A lower bound worked in full for H₃PPH₂⁺, (4e, 4o)

The model geometry is Cs, with these bond lengths in Å: P1–P2 2.21; P1–H1, P1–H2 1.42; P2–H3, P2–H5 1.40; P2–H4 1.41. Angles: H4–P2–P1 119°, H3–P2–P1 110°, H1–P1–P2 91°. Dihedrals: H4–P2–P1–H1 47°, H3–P2–P1–H1 −75°, H5–P2–P1–H1 169°. H is the Coulomb Hamiltonian of 4 electrons in the 4 natural orbitals of a ¹A′ CASSCF/cc-pVDZ solution, with 15 inner orbitals (12 a′, 3 a″) kept full.

Orbitals (Cs labels; main atomic weights):
1 (a′): σ(P1–H1, P1–H2); P1 3p 49%, H1/H2 1s 42%
2 (a″): σ(P1–H1, P1–H2); H1/H2 1s 50%, P1 3p 47%
3 (a″): σ*(P1–H1, P1–H2); P1 3p 48%, H1/H2 1s 48%
4 (a′): σ*(P1–H1, P1–H2); H1/H2 1s 51%, P1 3p 29%

With E_pq = Σ_σ a†_pσ a_qσ, and leaving out the constant energy of the nuclei and inner orbitals, H = Σ h_pq E_pq + ½ Σ (pq|rs)(E_pq E_rs − δ_qr E_ps). The integrals below, rounded to whole millihartrees (mEh), define this finite model, whose lower bounds say nothing about the continuum. Those not related to them by permutation symmetry are zero.
h₁₁ = −2015, h₂₂ = −1931, h₃₃ = −1308, h₄₄ = −1331, h₁₄ = 43, h₂₃ = 34
(11|11) = 465, (22|22) = 445, (33|33) = 444, (44|44) = 500, (11|22) = 435, (11|33) = 417, (11|44) = 466, (22|33) = 429, (22|44) = 447, (33|44) = 443
(12|12) = 119, (13|13) = 57, (14|14) = 86, (23|23) = 91, (24|24) = 75, (34|34) = 120
(11|14) = −7, (11|23) = −37, (12|13) = −63, (12|24) = 70, (12|34) = −109, (13|24) = −63, (13|34) = 73, (14|22) = 18, (14|23) = −67, (14|33) = 22, (14|44) = 13, (22|23) = −25, (23|33) = −18, (23|44) = −54, (24|34) = −83

Enclose its lowest singlet energy E by a trial state and a certificate short enough to check.

Energy bounds are rounded outwards (lower ones down, upper ones up), and floors on eigenvalues and the certificate's constant are rounded down. Gaps come from the printed energies.

The determinant Φ with occupations |2200⟩ has E₀ = 2h₁₁ + 2h₂₂ + (11|11) + (22|22) + 4(11|22) − 2(12|12) = −5480. These orthogonal functions have its spin:
E₃₂²Φ/2, with coupling to Φ (23|23) = 91, lies −2h₂₂ + 2h₃₃ − (22|22) + (33|33) − 4(11|22) + 4(11|33) + 2(12|12) − 2(13|13) = 1297 above it
E₄₁²Φ/2, with coupling to Φ (14|14) = 86, lies −2h₁₁ + 2h₄₄ − (11|11) + (44|44) − 4(11|22) + 4(22|44) + 2(12|12) − 2(24|24) = 1539 above it
E₃₁E₄₂Φ, with squared norm 4 and coupling to Φ 4(13|24) − 2(14|23) = −118
E₄₂²Φ/2, with coupling to Φ (24|24) = 75
E₃₁²Φ/2, with coupling to Φ (13|13) = 57
On Φ and these, H − E₀ has the lower triangle [0; 91, 1297; 86, 0, 1539; −118, 352, 352, 5824; 75, 120, 119, −34, 1445; 57, 119, 120, −34, 0, 1425]. The coefficients 1, −0.07, −0.06, 0.03, −0.04, −0.03 give E ≤ −5480 − 19.256/1.0146 ≤ −5498.97. Full CI, which is numerically exact, gives E ≤ −5510.758, so the correlation energy E₀ − E is 30.758 mEh.

On 4 electrons, H is a sum over pairs of K = (h + h′)/3 + v, where h and h′ act on the pair's two electrons and v is their repulsion. A singlet has on average 3 singlet and 3 triplet pairs. Each costs at least K's lowest eigenvalue for its spin (the D condition). The normalized pair 11 has 2×(−2015)/3 + 465 = −878.3, and 12 has (−2015 − 1931)/3 + 435 ± 119. Here are K's blocks, as rounded lower triangles, each with a floor on its eigenvalues that was proved by exact elimination.
Singlet 11, 14, 22, 23, 33, 44: [−878.3; 10.4, −563.3; 119.0, 99.0, −842.3; −89.1, −172.0, −19.3, −559.7; 57.0, 103.2, 91.0, −9.4, −428.0; 86.0, 38.7, 75.0, −117.4, 120.0, −387.3] ≥ −1003.8
Singlet 12, 13, 24, 34: [−761.3; −88.7, −633.7; 102.3, −176.0, −565.3; −130.0, 109.3, −125.7, −316.7] ≥ −819.9
Triplet 12, 13, 24, 34: [−999.3; 37.3, −747.7; 37.7, −42.0, −715.3; 4.0, 36.7, 40.3, −556.7] ≥ −1011.4
Triplet 14, 23: [−735.3; −46.0, −741.7] ≥ −784.7
So E ≥ −3×1003.8 − 3×1011.4 = −6045.6, a gap of 1739% of the correlation energy.

Holes give the Q condition. The full shell has the Fock elements F₁₁ = −2015 + 465 + 2×435 − 119 + 2×417 − 57 + 2×466 − 86 = 824, F₂₂ = −1931 + 445 + 2×435 − 119 + 2×429 − 91 + 2×447 − 75 = 851, F₃₃ = −1308 + 444 + 2×417 − 57 + 2×429 − 91 + 2×443 − 120 = 1446, F₄₄ = −1331 + 500 + 2×466 − 86 + 2×447 − 75 + 2×443 − 120 = 1600, F₁₄ = −14 and F₂₃ = −45, and the energy tr(h + F) = −1864. Its 4 holes have −F for h and the same repulsion, and form 3 singlet and 3 triplet pairs.
Singlet 11, 14, 22, 23, 33, 44: [−84.3; −3.3, −256.0; 119.0, 99.0, −122.3; −89.1, −172.0, −14.1, −245.7; 57.0, 103.2, 91.0, −4.2, −520.0; 86.0, 25.0, 75.0, −117.4, 120.0, −566.7] ≥ −700.0
Singlet 12, 13, 24, 34: [−4.3; −85.0, −282.7; 92.7, −176.0, −295.0; −130.0, 99.7, −122.0, −452.3] ≥ −529.8
Triplet 12, 13, 24, 34: [−242.3; 41.0, −396.7; 47.3, −42.0, −445.0; 4.0, 46.3, 44.0, −692.3] ≥ −709.3
Triplet 14, 23: [−428.0; −46.0, −427.7] ≥ −473.9
So E ≥ −1864 − 3×700.0 − 3×709.3 = −6091.9, a gap of 1889%.

Subtracting squares first does better. Let γ_pq = ⟨E_pq⟩ and Γ_pq,rs = Σ_στ ⟨a†_pσ a†_qτ a_sτ a_rσ⟩ = Γ_qp,sr = Γ_rs,pq in a real state, so that ⟨H⟩ = Σ h_pq γ_pq + ½ Σ (pr|qs) Γ_pq,rs. ‖B‖² is ⟨B†B⟩ summed over any spin components, P†_pq = a†_p↑a†_q↓ + a†_q↑a†_p↓ (one term if p = q), and σ_pq = a†_p σ a_q with Pauli's matrices.
s₁ = ‖P†₁₂ − 0.73P†₁₃ + 0.67P†₂₄ − 0.1P†₃₄‖² = 3.9836 − 1.5329γ₁₁ − 1.4489γ₂₂ − 0.5429γ₃₃ − 0.4589γ₄₄ − 1.486γ₁₄ + 1.594γ₂₃ + Γ₁₂,₁₂ + Γ₁₂,₂₁ + 0.5329Γ₁₃,₁₃ + 0.5329Γ₁₃,₃₁ + 0.4489Γ₂₄,₂₄ + 0.4489Γ₂₄,₄₂ + 0.01Γ₃₄,₃₄ + 0.01Γ₃₄,₄₃ − 1.46Γ₁₂,₁₃ + 1.34Γ₁₂,₂₄ − 1.46Γ₁₂,₃₁ − 0.2Γ₁₂,₃₄ + 1.34Γ₁₂,₄₂ − 0.2Γ₁₂,₄₃ − 0.9782Γ₁₃,₂₄ + 0.146Γ₁₃,₃₄ − 0.9782Γ₁₃,₄₂ + 0.146Γ₁₃,₄₃ − 0.134Γ₂₄,₃₄ − 0.134Γ₂₄,₄₃
s₂ = ‖P†₂₂ + 0.95P†₁₁ + 0.13P†₄₄ + 0.12P†₃₃‖² = 1.9338 − 0.9025γ₁₁ − γ₂₂ − 0.0144γ₃₃ − 0.0169γ₄₄ + 0.45125Γ₁₁,₁₁ + 0.5Γ₂₂,₂₂ + 0.0072Γ₃₃,₃₃ + 0.00845Γ₄₄,₄₄ + 0.95Γ₁₁,₂₂ + 0.114Γ₁₁,₃₃ + 0.1235Γ₁₁,₄₄ + 0.12Γ₂₂,₃₃ + 0.13Γ₂₂,₄₄ + 0.0156Γ₃₃,₄₄
s₃ = ‖P†₁₄ − 0.72P†₂₃ + 0.65P†₂₂ + 0.06P†₃₃‖² = 3.4629 − γ₁₁ − 0.9409γ₂₂ − 0.522γ₃₃ − γ₄₄ + 1.0224γ₂₃ + Γ₁₄,₁₄ + Γ₁₄,₄₁ + 0.21125Γ₂₂,₂₂ + 0.5184Γ₂₃,₂₃ + 0.5184Γ₂₃,₃₂ + 0.0018Γ₃₃,₃₃ + 1.3Γ₁₄,₂₂ − 1.44Γ₁₄,₂₃ − 1.44Γ₁₄,₃₂ + 0.12Γ₁₄,₃₃ − 0.936Γ₂₂,₂₃ + 0.039Γ₂₂,₃₃ − 0.0864Γ₂₃,₃₃
s₄ = ‖P†₁₃ + 0.97P†₁₂ − 0.37P†₂₄ − 0.08P†₃₄‖² = 4.1684 − 1.9409γ₁₁ − 1.0778γ₂₂ − 1.0064γ₃₃ − 0.1433γ₄₄ + 0.8778γ₁₄ − 1.9992γ₂₃ + 0.9409Γ₁₂,₁₂ + 0.9409Γ₁₂,₂₁ + Γ₁₃,₁₃ + Γ₁₃,₃₁ + 0.1369Γ₂₄,₂₄ + 0.1369Γ₂₄,₄₂ + 0.0064Γ₃₄,₃₄ + 0.0064Γ₃₄,₄₃ + 1.94Γ₁₂,₁₃ − 0.7178Γ₁₂,₂₄ + 1.94Γ₁₂,₃₁ − 0.1552Γ₁₂,₃₄ − 0.7178Γ₁₂,₄₂ − 0.1552Γ₁₂,₄₃ − 0.74Γ₁₃,₂₄ − 0.16Γ₁₃,₃₄ − 0.74Γ₁₃,₄₂ − 0.16Γ₁₃,₄₃ + 0.0592Γ₂₄,₃₄ + 0.0592Γ₂₄,₄₃
s₅ = ‖P†₂₃ − 0.75P†₁₁ − 0.72P†₁₄ − 0.08P†₄₄‖² = 3.6057 − 1.0809γ₁₁ − γ₂₂ − γ₃₃ − 0.5248γ₄₄ − 1.1952γ₁₄ + 0.28125Γ₁₁,₁₁ + 0.5184Γ₁₄,₁₄ + 0.5184Γ₁₄,₄₁ + Γ₂₃,₂₃ + Γ₂₃,₃₂ + 0.0032Γ₄₄,₄₄ + 1.08Γ₁₁,₁₄ − 1.5Γ₁₁,₂₃ + 0.06Γ₁₁,₄₄ − 1.44Γ₁₄,₂₃ − 1.44Γ₁₄,₃₂ + 0.1152Γ₁₄,₄₄ − 0.16Γ₂₃,₄₄
s₆ = ‖σ₁₄ − 0.99σ₂₃ + 0.12σ₃₂ − 0.12σ₄₁‖² = 0.0432γ₁₁ + 0.0432γ₂₂ + 2.9403γ₃₃ + 3γ₄₄ − 2.0288Γ₁₄,₁₄ − 1.0144Γ₁₄,₄₁ − 1.989Γ₂₃,₂₃ − 0.9945Γ₂₃,₃₂ + 0.72Γ₁₁,₄₄ − 0.9552Γ₁₂,₃₄ − 0.4776Γ₁₂,₄₃ + 4.0176Γ₁₃,₂₄ + 2.0088Γ₁₃,₄₂ + 0.7128Γ₂₂,₃₃
s₇ = ‖σ₂₄ − 0.93σ₁₃ − 0.1σ₄₂ + 0.08σ₃₁‖² = 0.0192γ₁₁ + 0.03γ₂₂ + 2.5947γ₃₃ + 3γ₄₄ − 1.7426Γ₁₃,₁₃ − 0.8713Γ₁₃,₃₁ − 2.02Γ₂₄,₂₄ − 1.01Γ₂₄,₄₂ + 0.4464Γ₁₁,₃₃ − 0.346Γ₁₂,₃₄ − 0.692Γ₁₂,₄₃ + 3.752Γ₁₄,₂₃ + 1.876Γ₁₄,₃₂ + 0.6Γ₂₂,₄₄
s₈ = ‖E₂₃ − 0.79E₁₄ + 0.13E₃₂ − 0.13E₄₁‖² = 0.0169γ₁₁ + 0.0169γ₂₂ + γ₃₃ + 0.6241γ₄₄ + 0.641Γ₁₄,₄₁ + 1.0169Γ₂₃,₃₂ + 0.2054Γ₁₁,₄₄ − 0.4654Γ₁₂,₄₃ − 1.6138Γ₁₃,₄₂ + 0.26Γ₂₂,₃₃
s₉ = ‖P†₁₄ + 0.63P†₂₃ − 0.11P†₁₁ + 0.01P†₄₄‖² = 2.806 − 1.0121γ₁₁ − 0.3969γ₂₂ − 0.3969γ₃₃ − 1.0001γ₄₄ + 0.2γ₁₄ + 0.00605Γ₁₁,₁₁ + Γ₁₄,₁₄ + Γ₁₄,₄₁ + 0.3969Γ₂₃,₂₃ + 0.3969Γ₂₃,₃₂ + 0.00005Γ₄₄,₄₄ − 0.22Γ₁₁,₁₄ − 0.1386Γ₁₁,₂₃ − 0.0011Γ₁₁,₄₄ + 1.26Γ₁₄,₂₃ + 1.26Γ₁₄,₃₂ + 0.02Γ₁₄,₄₄ + 0.0126Γ₂₃,₄₄
s₁₀ = ‖E₂₄ − 0.8E₁₃ + 0.08E₄₂ − 0.06E₃₁‖² = 0.0036γ₁₁ + 0.0064γ₂₂ + 0.64γ₃₃ + γ₄₄ + 0.6436Γ₁₃,₃₁ + 1.0064Γ₂₄,₄₂ + 0.096Γ₁₁,₃₃ − 0.248Γ₁₂,₃₄ − 1.6096Γ₁₄,₃₂ + 0.16Γ₂₂,₄₄

In ⟨H⟩ − 108.2s₁ − 123s₂ − 93s₃ − 21.5s₄ − 72s₅ − 49.5s₆ − 50.6s₇ − 58s₈ − 14s₉ − 53s₁₀, these coefficients change:
constant: −3.9836×108.2 − 1.9338×123 − 3.4629×93 − 4.1684×21.5 − 3.6057×72 − 2.806×14 ≥ −1379.45
γ₁₁: −2015 + 1.5329×108.2 + 0.9025×123 + 93 + 1.9409×21.5 + 1.0809×72 − 0.0432×49.5 − 0.0192×50.6 − 0.0169×58 + 1.0121×14 − 0.0036×53 ≈ −1515.69
γ₂₂: −1931 + 1.4489×108.2 + 123 + 0.9409×93 + 1.0778×21.5 + 72 − 0.0432×49.5 − 0.03×50.6 − 0.0169×58 + 0.3969×14 − 0.0064×53 ≈ −1467.97
γ₃₃: −1308 + 0.5429×108.2 + 0.0144×123 + 0.522×93 + 1.0064×21.5 + 72 − 2.9403×49.5 − 2.5947×50.6 − 58 + 0.3969×14 − 0.64×53 ≈ −1468.5
γ₄₄: −1331 + 0.4589×108.2 + 0.0169×123 + 93 + 0.1433×21.5 + 0.5248×72 − 3×49.5 − 3×50.6 − 0.6241×58 + 1.0001×14 − 53 ≈ −1520.9
γ₁₄: 86 + 1.486×108.2 − 0.8778×21.5 + 1.1952×72 − 0.2×14 ≈ 311.17
γ₂₃: 68 − 1.594×108.2 − 1.0224×93 + 1.9992×21.5 ≈ −156.57
Γ₁₁,₁₁: 232.5 − 0.45125×123 − 0.28125×72 − 0.00605×14 ≈ 156.66
Γ₁₂,₁₂: 435 − 108.2 − 0.9409×21.5 ≈ 306.57
Γ₁₂,₂₁: 119 − 108.2 − 0.9409×21.5 ≈ −9.43
Γ₁₃,₁₃: 417 − 0.5329×108.2 − 21.5 + 1.7426×50.6 ≈ 426.02
Γ₁₃,₃₁: 57 − 0.5329×108.2 − 21.5 + 0.8713×50.6 − 0.6436×53 ≈ −12.18
Γ₁₄,₁₄: 466 − 93 − 0.5184×72 + 2.0288×49.5 − 14 ≈ 422.1
Γ₁₄,₄₁: 86 − 93 − 0.5184×72 + 1.0144×49.5 − 0.641×58 − 14 = −45.29
Γ₂₂,₂₂: 222.5 − 0.5×123 − 0.21125×93 ≈ 141.35
Γ₂₃,₂₃: 429 − 0.5184×93 − 72 + 1.989×49.5 − 0.3969×14 ≈ 401.69
Γ₂₃,₃₂: 91 − 0.5184×93 − 72 + 0.9945×49.5 − 1.0169×58 − 0.3969×14 ≈ −44.52
Γ₂₄,₂₄: 447 − 0.4489×108.2 − 0.1369×21.5 + 2.02×50.6 ≈ 497.7
Γ₂₄,₄₂: 75 − 0.4489×108.2 − 0.1369×21.5 + 1.01×50.6 − 1.0064×53 ≈ 21.25
Γ₃₃,₃₃: 222 − 0.0072×123 − 0.0018×93 ≈ 220.95
Γ₃₄,₃₄: 443 − 0.01×108.2 − 0.0064×21.5 ≈ 441.78
Γ₃₄,₄₃: 120 − 0.01×108.2 − 0.0064×21.5 ≈ 118.78
Γ₄₄,₄₄: 250 − 0.00845×123 − 0.0032×72 − 0.00005×14 ≈ 248.73
Γ₁₁,₁₄: −14 − 1.08×72 + 0.22×14 = −88.68
Γ₁₁,₂₂: 119 − 0.95×123 = 2.15
Γ₁₁,₂₃: −126 + 1.5×72 + 0.1386×14 ≈ −16.06
Γ₁₁,₃₃: 57 − 0.114×123 − 0.4464×50.6 − 0.096×53 ≈ 15.3
Γ₁₁,₄₄: 86 − 0.1235×123 − 0.06×72 − 0.72×49.5 − 0.2054×58 + 0.0011×14 ≈ 18.95
Γ₁₂,₁₃: −74 + 1.46×108.2 − 1.94×21.5 ≈ 42.26
Γ₁₂,₂₄: 140 − 1.34×108.2 + 0.7178×21.5 ≈ 10.44
Γ₁₂,₃₁: −126 + 1.46×108.2 − 1.94×21.5 ≈ −9.74
Γ₁₂,₃₄: −126 + 0.2×108.2 + 0.1552×21.5 + 0.9552×49.5 + 0.346×50.6 + 0.248×53 ≈ −23.09
Γ₁₂,₄₂: 36 − 1.34×108.2 + 0.7178×21.5 ≈ −93.56
Γ₁₂,₄₃: −134 + 0.2×108.2 + 0.1552×21.5 + 0.4776×49.5 + 0.692×50.6 + 0.4654×58 ≈ −23.37
Γ₁₃,₂₄: −218 + 0.9782×108.2 + 0.74×21.5 − 4.0176×49.5 ≈ −295.12
Γ₁₃,₃₄: 146 − 0.146×108.2 + 0.16×21.5 ≈ 133.64
Γ₁₃,₄₂: −134 + 0.9782×108.2 + 0.74×21.5 − 2.0088×49.5 + 1.6138×58 ≈ −18.08
Γ₁₃,₄₃: 44 − 0.146×108.2 + 0.16×21.5 ≈ 31.64
Γ₁₄,₂₂: 140 − 1.3×93 = 19.1
Γ₁₄,₂₃: −218 + 1.44×93 + 1.44×72 − 3.752×50.6 − 1.26×14 ≈ −187.89
Γ₁₄,₃₂: −126 + 1.44×93 + 1.44×72 − 1.876×50.6 − 1.26×14 + 1.6096×53 ≈ 84.34
Γ₁₄,₃₃: 146 − 0.12×93 = 134.84
Γ₁₄,₄₄: 26 − 0.1152×72 − 0.02×14 ≈ 17.43
Γ₂₂,₂₃: −50 + 0.936×93 ≈ 37.05
Γ₂₂,₃₃: 91 − 0.12×123 − 0.039×93 − 0.7128×49.5 − 0.26×58 ≈ 22.25
Γ₂₂,₄₄: 75 − 0.13×123 − 0.6×50.6 − 0.16×53 = 20.17
Γ₂₃,₃₃: −36 + 0.0864×93 ≈ −27.96
Γ₂₃,₄₄: −166 + 0.16×72 − 0.0126×14 ≈ −154.66
Γ₂₄,₃₄: −108 + 0.134×108.2 − 0.0592×21.5 ≈ −94.77
Γ₂₄,₄₃: −166 + 0.134×108.2 − 0.0592×21.5 ≈ −152.77
Γ₃₃,₄₄: 120 − 0.0156×123 ≈ 118.08
Sharing each, unrounded, among its equal moments gives new integrals, and a new K.
Singlet 11, 14, 22, 23, 33, 44: [−697.14; 10.64, −635.39; 2.15, 13.51, −695.94; −11.36, −51.77, −10.71, −621.66; 15.30, 95.35, 22.25, −56.68, −537.11; 18.95, 85.66, 20.17, −109.36, 118.08, −516.47] ≥ −699.57
Singlet 12, 13, 24, 34: [−697.41; −9.83, −580.90; 10.31, −156.60, −477.34; −23.23, 134.50, −149.87, −435.91] ≥ −699.56
Triplet 12, 13, 24, 34: [−678.55; −0.10, −556.53; 0.14, −138.52, −519.84; 0.14, −0.86, 2.90, −673.47] ≥ −678.56
Triplet 14, 23: [−544.81; −136.12, −532.62] ≥ −674.98
So E ≥ −1379.45 − 3×699.57 − 3×678.56 = −5513.84, a gap of 10%, and with the short trial state −5513.84 ≤ E ≤ −5498.97.

What each square buys, with the weights optimized afresh each time:
square | E ≥ with those up to it | E ≥ with all but it
s₁ | −5779 | −5741
s₂ | −5612.2 | −5741
s₃ | −5585.1 | −5566.7
s₄ | −5565.7 | −5541.7
s₅ | −5540.3 | −5547.4
s₆ | −5532.3 | −5533.0
s₇ | −5519.8 | −5527.5
s₈ | −5515.4 | −5519.3
s₉ | −5514.7 | −5515.0
s₁₀ | −5513.1 | −5514.7

A semidefinite program over all squares of aa, a†a† and a†a (DQG) certifies −5511.585 (a gap of 2.7%, in 0.05 s). Adding T1 and T2′, the sums of two squares of cubic operators whose three-electron terms cancel, gives −5510.759 (exact but for rounding).